A Schur complement for hard-core bosons on a graph of eight sites and 15 bonds

The bonds ⟨ij⟩ are 1–2, 1–3, 1–4, 2–3, 2–4, 2–5, 3–4, 3–6, 4–7, 5–6, 5–7, 5–8, 6–7, 6–8, 7–8. N bosons, at most one to a site, have H = Σ [V nᵢnⱼ − t(bᵢ†bⱼ + bⱼ†bᵢ)]. Enclose the lowest eigenvalue E₀ for
  (a) N = 5; t = 3; V = −4 on 2–5, 3–6, 4–7, 8 on 1–2, 1–3, 1–4, 5–8, 6–8, 7–8 and 4 elsewhere
  (b) N = 5; t = 1 on 2–5, 3–6, 4–7 and 3 elsewhere; V = 2 on 2–3, 2–4, 3–4, 5–6, 5–7, 6–7 and 6 elsewhere
  (c) N = 5; t = 2; V = 1

Bounds, including intermediate ones, are rounded outwards (lower ones down, upper ones up). Percentages come from the rounded numbers as printed.

(a) No off-diagonal element is positive, so by Perron–Frobenius some ground state is nonnegative and has every symmetry. Up to the site permutations (1 8)(2 6 4 5 3 7) and (2 3)(5 6), the amplitudes (with their weights) are ψ₁ on 11111000 (6), ψ₂ on 11110001 (2), ψ₃ on 11101100 (6), ψ₄ on 11101010 (12), ψ₅ on 11101001 (12), ψ₆ on 11100011 (6), ψ₇ on 11001110 (6), ψ₈ on 01111100 (6). The weight w counts the configurations that share an amplitude. H is symmetric for the squared norm Σ wψ², and ⟨H⟩ = Σ wψ(Hψ)/Σ wψ². On the amplitudes, H acts as
  (Hψ)₁ = 26ψ₁ − 3ψ₂ − 6ψ₄
  (Hψ)₂ = −9ψ₁ + 36ψ₂ − 9ψ₆
  (Hψ)₃ = 16ψ₃ − 12ψ₄ − 6ψ₅ − 3ψ₈
  (Hψ)₄ = −3ψ₁ − 6ψ₃ + 14ψ₄ − 3ψ₅ − 3ψ₆ − 3ψ₇ − 3ψ₈
  (Hψ)₅ = −3ψ₃ − 3ψ₄ + 15ψ₅ − 6ψ₆ − 3ψ₇
  (Hψ)₆ = −3ψ₂ − 6ψ₄ − 12ψ₅ + 22ψ₆ − 3ψ₇
  (Hψ)₇ = −6ψ₄ − 6ψ₅ − 3ψ₆ + 10ψ₇ − 6ψ₈
  (Hψ)₈ = −3ψ₃ − 6ψ₄ − 6ψ₇ − ψ₈

Single out ψ₈, which has the lowest diagonal entry. Call its index a, and write Hₐₖ for the coefficient of ψₖ in (Hψ)ₐ. The block Q of the other amplitudes has no positive off-diagonal element. So for any positive vector u, it exceeds the diagonal matrix of the ratios dₖ = (Qu)ₖ/uₖ by a sum of squares. Eliminating those amplitudes then proves H ≥ E, if E is below every dₖ and Σₖ HₐₖHₖₐ/(dₖ − E) ≤ Hₐₐ − E. With u = (1, …, 1) the ratios are 17, 18, −2, −4, 0, −2, −5, and E = −10.83 passes:
  9/(−2 + 10.83) + 18/(−4 + 10.83) + 36/(−5 + 10.83) ≤ 9.8297 ≤ −1 + 10.83 = 9.83.

With u = (1, 1, 5, 5, 3, 3, 7) the ratios are −7, 0, 2/5, −2/5, −8, −8, 13/7, and E = −8.06 passes:
  9/(2/5 + 8.06) + 18/(−2/5 + 8.06) + 36/(13/7 + 8.06) ≤ 7.0438 ≤ −1 + 8.06 = 7.06.

For an upper bound, ψ = (1, 1, 5, 5, 3, 3, 7, 12) has Hψ = (−7, 0, −34, −38, −24, −24, −59, −99) and ⟨H⟩ = (−42 − 1020 − 2280 − 864 − 432 − 2478 − 7128)/(6 + 2 + 150 + 300 + 108 + 54 + 294 + 864) = −7122/889 ≤ −8.0112. Second-order perturbation theory, Hₐₐ − Σₖ HₐₖHₖₐ/(Hₖₖ − Hₐₐ), gives −1 − 9/17 − 6/5 − 36/11 ≈ −6.002, provably too high.

Hence −8.06 ≤ E₀ ≤ −8.0112, a gap of 0.30% of the trial energy's depth below the best unsymmetrized configuration (at 8). Numerically (uncertified) E₀ ≈ −8.0260, so the lower bound has 70% of the slack.

(b) Now
  (Hψ)₁ = 24ψ₁ − 3ψ₂ − 2ψ₄
  (Hψ)₂ = −9ψ₁ + 24ψ₂ − 3ψ₆
  (Hψ)₃ = 28ψ₃ − 12ψ₄ − 6ψ₅ − 3ψ₈
  (Hψ)₄ = −ψ₁ − 6ψ₃ + 16ψ₄ − 3ψ₅ − 3ψ₆ − ψ₇ − 3ψ₈
  (Hψ)₅ = −3ψ₃ − 3ψ₄ + 19ψ₅ − 6ψ₆ − 3ψ₇
  (Hψ)₆ = −ψ₂ − 6ψ₄ − 12ψ₅ + 18ψ₆ − 3ψ₇
  (Hψ)₇ = −2ψ₄ − 6ψ₅ − 3ψ₆ + 12ψ₇ − 6ψ₈
  (Hψ)₈ = −3ψ₃ − 6ψ₄ − 6ψ₇ + 13ψ₈

Single out ψ₇. With u = (1, 2, 6, 7, 6, 8, 9) the ratios are 4, 15/2, 7/2, 6/7, 9/2, 7/2, 19/3, and E = −0.53 passes:
  2/(6/7 + 0.53) + 18/(9/2 + 0.53) + 9/(7/2 + 0.53) + 36/(19/3 + 0.53) ≤ 12.4989 ≤ 12 + 0.53 = 12.53.

For an upper bound, ψ = (1, 1, 5, 7, 6, 8, 10, 9) has Hψ = (7, −9, −7, 2, 0, −1, −8, 0) and ⟨H⟩ = (42 − 18 − 210 + 168 − 48 − 480)/(6 + 2 + 150 + 588 + 432 + 384 + 600 + 486) = −273/1324 ≤ −0.2061. Second-order perturbation theory gives 12 − 1/2 − 18/7 − 3/2 − 36 ≈ −28.571, provably too low.

Hence −0.53 ≤ E₀ ≤ −0.2061, a gap of 1.8% of the trial energy's depth below the best unsymmetrized configuration (at 18). Numerically E₀ ≈ −0.2227, so the lower bound has 95% of the slack.

(c) Now
  (Hψ)₁ = 3ψ₁ − 2ψ₂ − 4ψ₄
  (Hψ)₂ = −6ψ₁ + 6ψ₂ − 6ψ₆
  (Hψ)₃ = 6ψ₃ − 8ψ₄ − 4ψ₅ − 2ψ₈
  (Hψ)₄ = −2ψ₁ − 4ψ₃ + ψ₄ − 2ψ₅ − 2ψ₆ − 2ψ₇ − 2ψ₈
  (Hψ)₅ = −2ψ₃ − 2ψ₄ − ψ₅ − 4ψ₆ − 2ψ₇
  (Hψ)₆ = −2ψ₂ − 4ψ₄ − 8ψ₅ − 2ψ₇
  (Hψ)₇ = −4ψ₄ − 4ψ₅ − 2ψ₆ + ψ₇ − 4ψ₈
  (Hψ)₈ = −2ψ₃ − 4ψ₄ − 4ψ₇

Single out ψ₅. With u = (1, …, 1) the ratios are −3, −6, −4, −11, −8, −9, −10, and E = −12.89 passes:
  8/(−4 + 12.89) + 4/(−11 + 12.89) + 32/(−8 + 12.89) + 8/(−9 + 12.89) ≤ 11.6169 ≤ −1 + 12.89 = 11.89.

With u = (4, 6, 7, 9, 12, 10, 8) the ratios are −9, −10, −46/7, −29/3, −17/3, −41/5, −45/4, and E = −11.82 passes:
  8/(−46/7 + 11.82) + 4/(−29/3 + 11.82) + 32/(−17/3 + 11.82) + 8/(−41/5 + 11.82) ≤ 10.7922 ≤ −1 + 11.82 = 10.82.

For an upper bound, ψ = (3, 4, 6, 8, 8, 10, 9, 7) has Hψ = (−31, −54, −74, −90, −94, −122, −103, −80) and ⟨H⟩ = (−558 − 432 − 2664 − 8640 − 9024 − 7320 − 5562 − 3360)/(54 + 32 + 216 + 768 + 768 + 600 + 486 + 294) ≤ −11.6718. Second-order perturbation theory gives −1 − 8/7 − 2 − 32 − 4 ≈ −40.143, provably too low.

Hence −11.82 ≤ E₀ ≤ −11.6718, a gap of 0.95% of the trial energy's depth below the best unsymmetrized configuration (at 4). Numerically E₀ ≈ −11.6874, so the lower bound has 89% of the slack.